Building a superpotential for an algebraic well in two dimensions, one function at a time

In the continuum in two dimensions, H = −∇² + V(r) (ħ = 1, mass ½), with V(r) = −100/(1 + r)⁴. Bound the lowest level E with m = 0 and with |m| = 1 by factorizing H. Errors are relative to the binding energy.

Bounds are rounded outwards (lower ones down, upper ones up). Errors come from the printed numbers, unless stated otherwise.

For m = 0 and any φ(r), let A = d/dr − 1/(2r) + φ. On reduced radial functions H = A†A + L, where L = V + φ′ + φ/r − φ², so E ≥ inf L (Barta), as A†A ≥ 0. If the solution of Au = 0 has a finite norm and energy, it gives the upper bound ⟨L⟩. Maximizing inf L is a convex problem. Of 27 candidate terms, each step adds the one that does best and can be rounded and proved in interval arithmetic, with near ties going to the shorter formula. A few of the others, picked by rank, are compared with it, using unrounded and uncertified optima. The tables give each step's bounds, L at a few radii, and the time to round and prove the lower bound. Errors are measured from the middle of the node count's interval.

1. Alone, r/√(0.04 + r²) leaves an error of 17%. Using r e^(−2r) instead would make it 1.1 times as large, and using r/(0.04 + r²) instead would make it 1.5 times as large. With φ = 6.1r/√(0.04 + r²), L = 12.2/√(0.04 + r²) − 37.21r²/(0.04 + r²) − 6.1r²/(0.04 + r²)^(3/2) − 100/(1 + r)⁴ ≥ −39.5, tightest at r ≈ 0 and 0.39. Here u = √r exp(−6.1√(0.04 + r²)).
2. Adding r e^(−20r) removes 79% of the error. That gain would be 97% as large with r/(0.0025 + r²), 93% with e^(−5r) and under 1% with 1/r. With φ = 5r/√(0.04 + r²) + 8r e^(−20r), L = 10/√(0.04 + r²) − 25r²/(0.04 + r²) − 5r²/(0.04 + r²)^(3/2) − 100/(1 + r)⁴ + 16e^(−20r) − 160r e^(−20r) − 80r²e^(−20r)/√(0.04 + r²) − 64r²e^(−40r) ≥ −34.9, tightest at r ≈ 0.23. Here u = √r exp(−5√(0.04 + r²) + 0.02e^(−20r) + 0.4r e^(−20r)).
3. Adding r/(1 + r²) removes 87% of the error. That gain would be 98% as large with r e^(−r), under 1% with 1/√r and under 1% with a constant. With φ = 4.21r/√(0.04 + r²) + 13r e^(−20r) + 3.227r/(1 + r²), φ′ = 21.05/(1 + 25r²)^(3/2) + (13 − 260r)e^(−20r) − 3.227(1 + r)(r − 1)/(1 + r²)² and L ≥ −33.82, tightest at r ≈ 0.078, 0.31 and 0.67.
4. Adding r/(0.0025 + r²) removes 73% of the error. That gain would be 99% as large with r e^(−5r). With φ = 4.34r/√(0.04 + r²) + 20.76r e^(−20r) + 2.993r/(1 + r²) − 0.0193r/(0.0025 + r²), φ′ = 21.7/(1 + 25r²)^(3/2) + 20.76(1 − 20r)e^(−20r) − 2.993(1 + r)(r − 1)/(1 + r²)² + 7.72(1 + 20r)(20r − 1)/(1 + 400r²)² and L ≥ −33.704, tightest at r ≈ 0.11, 0.31 and 0.63.

A validated node count gives −33.6602225 < E < −33.6602224.
step | lower | error | upper | error | L(0.02) | L(0.097) | L(0.21) | L(0.38) | L(0.7) | time
1 | −39.5 | 17% | −33.33 | 0.98% | −32.4 | −26.5 | −35.1 | −39.4 | −37.4 | 30 ms
2 | −34.9 | 3.7% | −33.591 | 0.21% | −34.7 | −33.5 | −34.8 | −33.0 | −27.7 | 40 ms
3 | −33.82 | 0.47% | −33.65975 | 0.0014% | −30.74 | −33.75 | −33.71 | −33.79 | −33.81 | 90 ms
4 | −33.704 | 0.13% | −33.660174 | 0.00014% | −33.047 | −33.700 | −33.667 | −33.695 | −33.687 | 0.1 s

Refitting without one term multiplies the final unrounded error by 120 (r/√(0.04 + r²)), 8.5 (r e^(−20r)), 23 (r/(1 + r²)) and 3.6 (r/(0.0025 + r²)). At step 4 the dual optimum (uncertified), the lowest-energy distribution that these terms can't rule out, puts probabilities 0.055, 0.365, 0.550 and 0.030 at r ≈ 0.0340, 0.106, 0.318 and 0.631. Its ⟨r⟩ ≈ 0.234 and ⟨V⟩ ≈ −47.9 compare with the true 0.237 and −47.8.

For |m| = 1, L = V + φ′ + 3φ/r − φ².

1. Alone, r/√(0.01 + r²) leaves an error of 25%. Using a constant instead would make it 1.2 times as large, and using r e^(−2r) instead would make it 1.2 times as large. With φ = 3.46r/√(0.01 + r²), L = 13.84/√(0.01 + r²) − 11.9716r²/(0.01 + r²) − 3.46r²/(0.01 + r²)^(3/2) − 100/(1 + r)⁴ ≥ −11.98, tightest at r ≈ 0.33 and ∞. Here u = r^(3/2) exp(−3.46√(0.01 + r²)).
2. Adding r e^(−r²) removes 79% of the error. That gain would be 94% as large with r e^(−r). With φ = 2.5r/√(0.01 + r²) + 3.1r e^(−r²), L = 10/√(0.01 + r²) − 6.25r²/(0.01 + r²) − 2.5r²/(0.01 + r²)^(3/2) − 100/(1 + r)⁴ + 12.4e^(−r²) − 6.2r²e^(−r²) − 15.5r²e^(−r²)/√(0.01 + r²) − 9.61r²e^(−2r²) ≥ −10.09, tightest at r ≈ 0.31 and 0.78. Here u = r^(3/2) exp(1.55e^(−r²) − 2.5√(0.01 + r²)).
3. Adding r e^(−10r) removes 36% of the error. That gain would be 94% as large with r/(0.01 + r²). With φ = 2.8r/√(0.01 + r²) + 2.35r e^(−r²) − 7.8r e^(−10r), φ′ = 28/(1 + 100r²)^(3/2) + 2.35(1 − 2r²)e^(−r²) + (78r − 7.8)e^(−10r) and L ≥ −9.91, tightest at r ≈ 0.33 and 0.72.

A validated node count gives −9.5916 < E < −9.5915.
step | lower | error | upper | error | L(0.1) | L(0.3) | L(0.51) | L(0.81) | L(1) | time
1 | −11.98 | 25% | −9.48 | 1.2% | 11.34 | −11.87 | −10.54 | −8.33 | −7.74 | 20 ms
2 | −10.09 | 5.2% | −9.554 | 0.39% | 1.48 | −10.06 | −9.79 | −10.08 | −9.64 | 40 ms
3 | −9.91 | 3.3% | −9.570 | 0.22% | −2.06 | −9.89 | −9.82 | −9.86 | −9.46 | 60 ms

At step 2 the dual optimum (uncertified), the lowest-energy distribution that these terms can't rule out, puts probabilities 0.493 and 0.507 at r ≈ 0.299 and 0.780. Its ⟨r⟩ ≈ 0.543 and ⟨V⟩ ≈ −22.4 compare with the true 0.550 and −21.9.

These factorizations alone put the excitation energy between 23.75 and 24.14.